Exact dimer ground states of a spin-(3/2, 3/2, ½, ½) chain with two dimers per cell

Each cell n ∈ ℤ has spins aₙ, bₙ, cₙ and dₙ of lengths 3/2, 3/2, ½ and ½ (ħ = 1), in that order. With Tₙ = aₙ + bₙ and Uₙ = cₙ + dₙ,

H = D + λV, D = Σₙ [0.5 Tₙ² + 0.5 Uₙ²], V = Σₙ [bₙ·Tₙ₊₁ + cₙ·Tₙ₊₁ + aₙ₊₁·Uₙ].

Singlets on these dimers have energy 0. Bracket the range −λ₋ ≤ λ ≤ λ₊ in which no state is lower.

Bounds are rounded outwards (lower ones down, upper ones up), but values after ≈ are rounded to the nearest. Percentages come from the printed bounds.

If C is a spin, or a sum of spins, outside a dimer of total spin T, and has length at most ℓ, then −r T²/2 ≤ C·T ≤ ℓ T²/2, with r = 1 for ℓ = ½ and ℓ + 1 otherwise, the triplet being the worst case. H ≥ 0 as long as each dimer's term in D pays for its terms in λV.

For λ > 0, the terms of V, grouped by dimer, obey (bₙ₋₁ + cₙ₋₁)·Tₙ ≥ −3 Tₙ²/2 and aₙ₊₁·Uₙ ≥ −(5/2) Uₙ²/2, so λ₊ ≥ 1/3. H is also the sum of the translates of

0.5 T₂² + 0.5 U₁² + λ[b₁·T₂ + c₁·T₂ + a₂·U₁],

which on b₁…b₂ first turns negative at |λ| = 0.3637 for total spin ½, 0.4406 for 3/2, 0.6893 for 5/2 and 1.9909 for 7/2 (and no sooner for any other), so λ₊ ≥ 0.363.

Any state with ⟨λV⟩ < 0 wins once |λ| > ⟨D⟩/|⟨V⟩|. Trial states that gained little or nothing are left out. As a product state that repeats every two cells, couple c₁ + b₂ (spin 2) with a₂ to total spin ½, pointing down, so that ⟨c₁·a₂⟩ = −9/8, ⟨a₂·b₂⟩ = −27/8, ⟨cᶻ₁⟩ = −1/4, ⟨bᶻ₂⟩ = −3/4 and ⟨aᶻ₂⟩ = 1/2; likewise c₂ + b₃ with a₃, pointing up; point d₂ up and d₁ down. Per cell this has ⟨D⟩ = 5/4 and ⟨V⟩ = −31/16, so λ₊ ≤ 20/31 ≈ 0.6452. The best state of a finite run, with singlets elsewhere, gives λ₊ ≤ 0.6285 on c₁…b₂ (total spin 1), 0.5154 on a₁…b₂ (1) and 0.5006 on c₁…b₃ (1). Matrix-product states of bond dimension χ give λ₊ ≤ 1.5154/3.3158 ≤ 0.4571 (χ = 8), 1.0628/2.4022 ≤ 0.4425 (χ = 16) and 1.0601/2.3995 ≤ 0.4419 (χ = 32). Sharing each term among its copies in a cluster, equally or optimally, gives these lower bounds on λ₊:

best cluster tried of each length | equal shares | optimized | short of 0.4419 by | time
b₁…b₂ | 0.363 | 0.363 | 18% | 0.03 s
a₁…b₂ | 0.326 | 0.376 | 15% | 0.08 s
a₁…c₂ | 0.326 | 0.376 | 15% | 0.2 s
c₁…b₃ | 0.347 | 0.384 | 13% | 0.9 s
c₁…c₃ | 0.347 | 0.384 | 13% | 3 s

So 0.384 ≤ λ₊ ≤ 0.4419. The lower bound comes from the row c₁…b₃, and the upper from the state with χ = 32, by separate certificates that are not printed.

For λ < 0, the terms of −V, grouped by dimer, obey −(bₙ₋₁ + cₙ₋₁)·Tₙ ≥ −2 Tₙ²/2 and −aₙ₊₁·Uₙ ≥ −(3/2) Uₙ²/2, so λ₋ ≥ 1/2. H is also the sum of the translates of

0.5 T₂² + 0.5 U₁² + λ[b₁·T₂ + c₁·T₂ + a₂·U₁],

which on b₁…b₂ first turns negative at |λ| = 0.9172 for total spin 3/2, 0.5601 for 5/2, 0.6540 for 7/2 and 0.7681 for 9/2 (and no sooner for any other), so λ₋ ≥ 0.56.

As a product state that repeats every two cells, couple d₁ + a₂ (spin 2) with b₂ to total spin ½, pointing down, so that ⟨d₁·b₂⟩ = −9/8, ⟨a₂·b₂⟩ = −27/8, ⟨dᶻ₁⟩ = −1/4, ⟨aᶻ₂⟩ = −3/4 and ⟨bᶻ₂⟩ = 1/2; likewise d₂ + a₃ with b₃, pointing up; point c₂ up and c₁ down. Per cell this has ⟨D⟩ = 5/4 and ⟨V⟩ = 11/8, so λ₋ ≤ 10/11 ≈ 0.9091. Finite runs give λ₋ ≤ 0.7290 on a₁…b₂ (total spin 1) and 0.7073 on c₁…b₃ (1). Matrix-product states give λ₋ ≤ 1.4849/2.2721 ≤ 0.6536 (χ = 8), 0.9774/1.5573 ≤ 0.6277 (χ = 16) and 0.8843/1.4182 ≤ 0.6236 (χ = 32). Clusters give these lower bounds on λ₋:

best cluster tried of each length | equal shares | optimized | short of 0.6236 by | time
b₁…b₂ | 0.560 | 0.560 | 10% | 0.02 s
b₁…c₂ | 0.560 | 0.560 | 10% | 0.04 s
b₁…d₂ | 0.446 | 0.560 | 10% | 0.05 s
c₁…b₃ | 0.444 | 0.561 | 10% | 0.6 s
c₁…c₃ | 0.444 | 0.561 | 10% | 3 s

So 0.561 ≤ λ₋ ≤ 0.6236. The lower bound comes from the row c₁…b₃, and the upper from the state with χ = 32, by separate certificates that are not printed.